Rydberg blockade on a 22-site fragment of the simple cubic lattice, at detuning Δ = 1.5

Among 22 atoms, the blockaded pairs are 1–2, 1–4, 2–5, 3–4, 3–9, 4–5, 4–11, 5–6, 5–12, 6–14, 7–8, 7–9, 8–10, 9–10, 9–11, 10–12, 10–17, 11–12, 11–13, 11–18, 12–14, 12–19, 13–14, 13–15, 13–20, 14–16, 15–16, 17–19, 18–19, 18–20, 18–21, 19–22, 21–22. No such pair may be doubly excited. In units of half the Rabi frequency, H = −Σ σˣᵢ − Δk on the allowed configurations, where k counts excited atoms and Δ = 1.5. Bound the lowest energy E₀.

Bounds, including those on Hψ/ψ, ⟨k⟩ and the cliques' levels, are rounded outwards (lower ones down, upper ones up). Widths come from the printed bounds.

Keeping the blockade only inside the cliques {1,2}, {3,9}, {4,11}, {5,12}, {6,14}, {7,8}, {10,17}, {13,20}, {15,16}, {18,19}, {21,22} enlarges the space, which can only lower the energy. Each clique is then a superatom whose drive grows as √size, with lowest level −(1.5 + √(2.25 + 4×2))/2 > −2.351, so E₀ ≥ −11×2.351 = −25.861.

Off-diagonal elements are ≤ 0, so E₀ ≥ min Hψ/ψ for any ψ > 0 (Barta). The N(k) configurations with k excitations leave at most F(k) atoms free to be excited. Take ψ = 1.17ᵏ. Then Hψ/ψ (last column) is lowest for an excited set that leaves the most free:
k | N | such a set | its free atoms | F | −k/1.17 − 1.5k − 1.17F ≥
0 | 1 | {} | {1…22} | 22 | −25.74
1 | 22 | {1} | {3,5…22} | 19 | −24.59
2 | 198 | {1,3} | {5,6,7,8,10…22} | 17 | −24.6
3 | 960 | {1,3,7} | {5,6,10…22} | 15 | −24.62
4 | 2773 | {1,3,5,7} | {10,11,13…22} | 12 | −23.46
5 | 4988 | {1,3,5,7,10} | {11,13,14,15,16,18…22} | 10 | −23.48
6 | 5678 | {1,3,5,7,11,20} | {10,14,15,16,17,19,21,22} | 8 | −23.49
7 | 4054 | {1,3,5,11,14,15,20} | {7,8,10,17,19,21,22} | 7 | −24.68
8 | 1744 | {1,3,5,7,11,14,15,20} | {10,17,19,21,22} | 5 | −24.69
9 | 414 | {1,3,5,7,10,11,14,15,20} | {19,21,22} | 3 | −24.71
10 | 46 | {1,3,5,7,10,11,14,15,19,20} | {21} | 1 | −24.72
11 | 2 | {1,3,5,7,10,11,14,15,19,20,21} | {} | 0 | −25.91
So this ψ gives E₀ ≥ −25.91. From above, ψ = 1.6ᵏ weights the rows by N×2.56ᵏ, mostly k = 4 (1.1%), k = 5 (5.0%), k = 6 (14.5%), k = 7 (26.6%), k = 8 (29.3%), k = 9 (17.8%) and k = 10 (5.1%). The unrounded weights give ⟨k⟩ ≥ 7.5384, so E₀ ≤ −(1.5 + 2/1.6)⟨k⟩ ≤ −20.73.

Now let ψ be any function of k. Barta gives E₀ ≥ −24.5 if every ratio r(k) = ψ(k+1)/ψ(k) has F(k)r(k) ≤ 24.5 − 1.5k − k/r(k−1). Rounding each down:
  r(0) = 24.5/22 → 1.113
  r(1) = (24.5 − 1.5 − 1/1.113)/19 → 1.163
  r(2) = (24.5 − 3 − 2/1.163)/17 → 1.163
  r(3) = (24.5 − 4.5 − 3/1.163)/15 → 1.161
  r(4) = (24.5 − 6 − 4/1.161)/12 → 1.254
  r(5) = (24.5 − 7.5 − 5/1.254)/10 → 1.301
  r(6) = (24.5 − 9 − 6/1.301)/8 → 1.361
  r(7) = (24.5 − 10.5 − 7/1.361)/7 → 1.265
  r(8) = (24.5 − 12 − 8/1.265)/5 → 1.235
  r(9) = (24.5 − 13.5 − 9/1.235)/3 → 1.237
  r(10) = (24.5 − 15 − 10/1.237)/1 → 1.415
and finally 24.5 − 16.5 − 11/1.415 ≈ 0.23 ≥ 0. This is a tridiagonal eigenproblem with squared off-diagonals (k+1)F(k) = 22, 38, 51, 60, 60, 60, 56, 56, 45, 30, 11. Rayleigh's upper bound replaces F(k) by its mean (k+1)N(k+1)/N(k), giving 22, 2²×198/22 ≈ 36.0, 3²×960/198 ≈ 43.6, 4²×2773/960 ≈ 46.2, 5²×4988/2773 ≈ 45.0, 6²×5678/4988 ≈ 41.0, 7²×4054/5678 ≈ 35.0, 8²×1744/4054 ≈ 27.5, 9²×414/1744 ≈ 19.2, 10²×46/414 ≈ 11.1, 11²×2/46 ≈ 5.26.

Barta's and Rayleigh's bounds, each optimized separately, with parameters counted after symmetry and widths relative to the 5.6253 that driving provably gains below −16.5:
  ψ(k), from the two tridiagonal eigenvalues (11 parameters): [−24.4944, −20.8186], 65%
  a factor per excited atom (4 parameters): [−25.8586, −21.0172], 86%
  × a function of k (14 parameters, 0.2 s): [−24.4307, −21.0494], 60%
  × a factor per free atom (18 parameters, 0.3 s): [−22.6275, −21.9272], 12%
  × second-neighbour pair factors (25 parameters, 0.2 s): [−22.5670, −21.9705], 11%
  eigenvector (all 20,880 configurations): [−22.1254, −22.1253]

Eigenvectors also give E₀ ≥ −20.0457 at Δ = 1.25 and −24.3226 at 1.75. By concavity in Δ, the ground state's ⟨k⟩ lies between 4(22.1253 − 20.0457) = 8.3184 and 4(24.3226 − 22.1253) = 8.7892.